Delsarte–Yudin bounds for 79 particles on the sphere S² with the image-screened repulsion 1/r − 1/√(r² + 0.16)

N = 79 classical particles lie on the unit sphere in ℝ³, and r is the chord between two. The energy E sums 1/r − 1/√(r² + 0.16) over all 3081 pairs, and E₀ is its minimum.

Bounds are rounded outwards (lower ones down, upper ones up). Gaps come from the printed bounds, and shares of the gap are rounded so that they add up.

Write 1/r − 1/√(r² + 0.16) as f(t), with t = x·y = 1 − r²/2. The zonal polynomials of S² are P₁ = t, P₂ = (3t² − 1)/2, P₃ = (5t³ − 3t)/2, P₄ = (35t⁴ − 30t² + 3)/8, P₅ = (63t⁵ − 70t³ + 15t)/8, P₆ = (231t⁶ − 315t⁴ + 105t² − 5)/16, P₇ = (429t⁷ − 693t⁵ + 315t³ − 35t)/16, … By the addition theorem, each structure factor S_k = 1 + (2/79) Σ_pairs P_k(t) is a sum of squares. For h = Σ c_k P_k,
E = 3120.5 c₀ − 39.5 h(1) + Σ_pairs (f − h) + 39.5 Σ_(k≥1) c_k S_k,
so E₀ ≥ 3120.5 c₀ − 39.5 h(1) if h ≤ f and c₁, c₂, … ≥ 0.

Where should h touch f? The uniform moments are ⟨t^j⟩ = 0, 1/3, 0, 1/5, 0, 1/7, 0, 1/9, 0, … If S₁ to S_m vanished, a particle's 78 partners would have Σ t^j = 79⟨t^j⟩ − 1 = −1, 76/3, −1, 74/5, −1, 72/7, −1, 70/9, −1, … up to j = m. Rule m, the Gauss or Radau quadrature for these sums, puts w partners at each root t of a polynomial. As f's derivatives are nonnegative, its Hermite interpolant there is an h ≤ f. Each has c_k ≥ 0, and proves E₀ ≥ 39.5 Σ w f. The last column is the rule's own 1 + Σ w P_(m+1)(t), which no real configuration can make negative. The table skips some m, and its entries are calculated from the unrounded t and w.
m | polynomial | t (w) | f(t) | lower bound | S_(m+1)
1 | 78t + 1 | −0.013 (78) | 0.02621 | 80 | −38
2 | (t + 1)(231t − 73) | −1 (19.49), 0.316 (58.51) | 0.009710, 0.04600 | 113 | −42
3 | 225t² + 6t − 73 | −0.583 (38.96), 0.556 (39.04) | 0.01368, 0.08447 | 151 | −29
4 | (t + 1)(365t² − 134t − 73) | −1 (8.65), −0.300 (39.92), 0.667 (29.42) | 0.009710, 0.01825, 0.1251 | 177.4 | −30
7 | 2205t⁴ + 140t³ − 1830t² − 60t + 177 | −0.863 (13.51), −0.351 (25.33), 0.318 (25.36), 0.833 (13.8) | 0.01077, 0.01725, 0.04618, 0.3078 | 237.0 | −20
11 | 9933t⁶ + 1386t⁵ − 12915t⁴ − 1260t³ + 4095t² + 210t − 185 | −0.934 (6.59), −0.670 (13.87), −0.259 (18.01), 0.207 (18.05), 0.621 (14.07), 0.896 (7.41) | 0.01020, 0.01265, 0.01912, 0.03724, 0.1049, 0.5438 | 267.26 | −13
14 | degree 8 | −1 (1.16), −0.894 (6.87), …, 0.395 (13.44), 0.699 (10.33), 0.908 (6.05) | 0.009710, 0.01052, …, 0.05469, 0.1431, 0.6255 | 272.06 | −5.6
15 | degree 8 | −0.966 (3.48), −0.822 (7.73), …, 0.415 (12.67), 0.705 (9.95), 0.909 (5.97) | 0.009961, 0.01113, …, 0.05745, 0.1471, 0.6306 | 272.264 | 2.2
At m = 16, the rule has a root outside (−1, 1). Rule 15 has S₁₇ = 17, S₁₈ = −1.1, S₁₉ = −6.7, S₂₀ = 1.7, S₂₁ = −1.3.

For an explicit h of degree 7, round the nodes to −0.9, −0.9, −0.4, −0.4, 0.3, 0.3, 0.8, 0.8 (doubled where h is tangent). Calculated unrounded and shown to 4 decimals, f's divided differences are
order 0: 0.0105, 0.0105, 0.0164, 0.0164, 0.0445, 0.0445, 0.2448, 0.2448
order 1: 0.0081, 0.0118, 0.0171, 0.0402, 0.0905, 0.4006, 1.5666
order 2: 0.0074, 0.0105, 0.033, 0.0718, 0.6204, 2.3319
order 3: 0.0062, 0.0188, 0.0554, 0.4572, 3.423
order 4: 0.0105, 0.0305, 0.3348, 2.4716
order 5: 0.0167, 0.179, 1.7806
order 6: 0.0955, 0.9421
order 7: 0.498
h = 0.0105 + 0.0081(t + 0.9) + 0.0074(t + 0.9)² + 0.0062(t + 0.9)²(t + 0.4) + 0.0105(t + 0.9)²(t + 0.4)² + 0.0167(t + 0.9)²(t + 0.4)²(t − 0.3) + 0.0955(t + 0.9)²(t + 0.4)²(t − 0.3)² + 0.498(t + 0.9)²(t + 0.4)²(t − 0.3)²(t − 0.8)
= 0.023 + 0.0421t + 0.1182t² + 0.0371t³ − 0.3734t⁴ − 0.121t⁵ + 0.6931t⁶ + 0.498t⁷
= 0.0867 + 0.1785 P₁ + 0.1955 P₂ + 0.1723 P₃ + 0.1307 P₄ + 0.0868 P₅ + 0.048 P₆ + 0.0186 P₇.
Here f − h = (t + 0.9)²(t + 0.4)²(t − 0.3)²(t − 0.8)² f⁽⁸⁾(ξ)/40320 ≥ 0, h(1) = 0.9171 and E₀ ≥ 234.

Rule 15 violates S₁₈ ≥ 0. Linear programs go further, with h ≤ f proved in interval arithmetic.
degree | k > 15 held at S_k ≈ 0 | nearest shells t (w) with w ≥ 0.01, uncertified | lower bound | next S_k ≤ −0.002 (k ≤ 40) | seconds
18 | 18 | 0.416 (12.66), 0.705 (9.94), 0.909 (5.97) | 272.266 | S₁₉ = −7.7 | 0.06
19 | 18, 19 | 0.422 (12.33), 0.706 (9.86), 0.909 (5.95) | 272.293 | S₂₀ = −5.1 | 0.06
20 | 18, 19, 20 | 0.428 (11.89), 0.707 (9.77), 0.909 (5.94) | 272.314 | S₂₁ = −9.0 | 0.06
21 | 18, 19, 20, 21 | 0.449 (10.09), 0.709 (9.57), 0.909 (5.92) | 272.351 | S₂₂ = −7.8 | 0.1
40 | 18, 19, 20, 21, 22, 23, 24, 25, 26, 27, 30, 31, 35, 36, 37, 38, 39 | 0.656 (5.44), 0.739 (5.31), 0.91 (5.8) | 272.505 | – | 0.2

The best of 1000 numerical descents has, numerically, the point group Cs and 45 kinds of site, with t from −1 to 0.923. Its verified energy gives 272.505 ≤ E₀ ≤ 273.071. Relative to the upper bound, the gap is 71% at degree 1, 59% at 2, 45% at 3, 35% at 4, 13% at 7, 2.1% at 11, 0.37% at 14, 0.30% at 15, 0.29% at 18, 0.28% at 19, 0.28% at 20, 0.26% at 21 and 0.21% at 40.

Of the remaining gap of 0.566, Σ (f − h) supplies 45.8% (all shares are uncertified, and from unrounded values). Here the trial's pairs are assigned to the relaxed optimum's nearest shell in t, for the first 7 of 17:
r | partners, relaxed | partners, trial | share of gap
0.425 | 5.80 | 5.87 | 42.2%
0.723 | 5.31 | 5.34 | 2.6%
0.830 | 5.44 | 5.62 | 0.5%
1.071 | 9.27 | 9.42 | 0.3%
1.195 | 4.77 | 4.51 | under 0.1%
1.329 | 1.86 | 2.73 | under 0.1%
1.386 | 9.38 | 7.82 | under 0.1%
The S_k supply 54.2%, with 28.2% from those that the next table leaves out. Forbidding P_k at degree 40 adds the last column to the relative gap. A 0 means zero within the solvers' tolerance.
k | c_k | relaxed S_k | trial S_k | share of gap | loss
1 | 0.266 | 0 | 7.5×10⁻⁸ | under 0.1% | 85%
2 | 0.329 | 0 | 2.9×10⁻⁵ | 0.1% | 66%
12 | 0.0261 | 0 | 0.036 | 6.6% | 1.6%
13 | 0.0134 | 0 | 0.051 | 4.8% | 0.83%
14 | 0.00557 | 0 | 0.048 | 1.9% | 0.28%
15 | 0.00151 | 0 | 0.51 | 5.4% | 0.052%
16 | 0 | 7.9 | 9.4 | 0% | 0
17 | 0 | 6.1 | 1.6 | 0% | 0
18 | 0.000661 | 0 | 1.5 | 7.2% | 0.025%

No slack term can exceed the gap, so a ground state has every r ≥ 0.23 (by interval bounds on the last f − h; the trial's least is 0.392) and S₁ ≤ 0.566/(39.5c₁) ≤ 0.054, or |Σx| ≤ 2.1.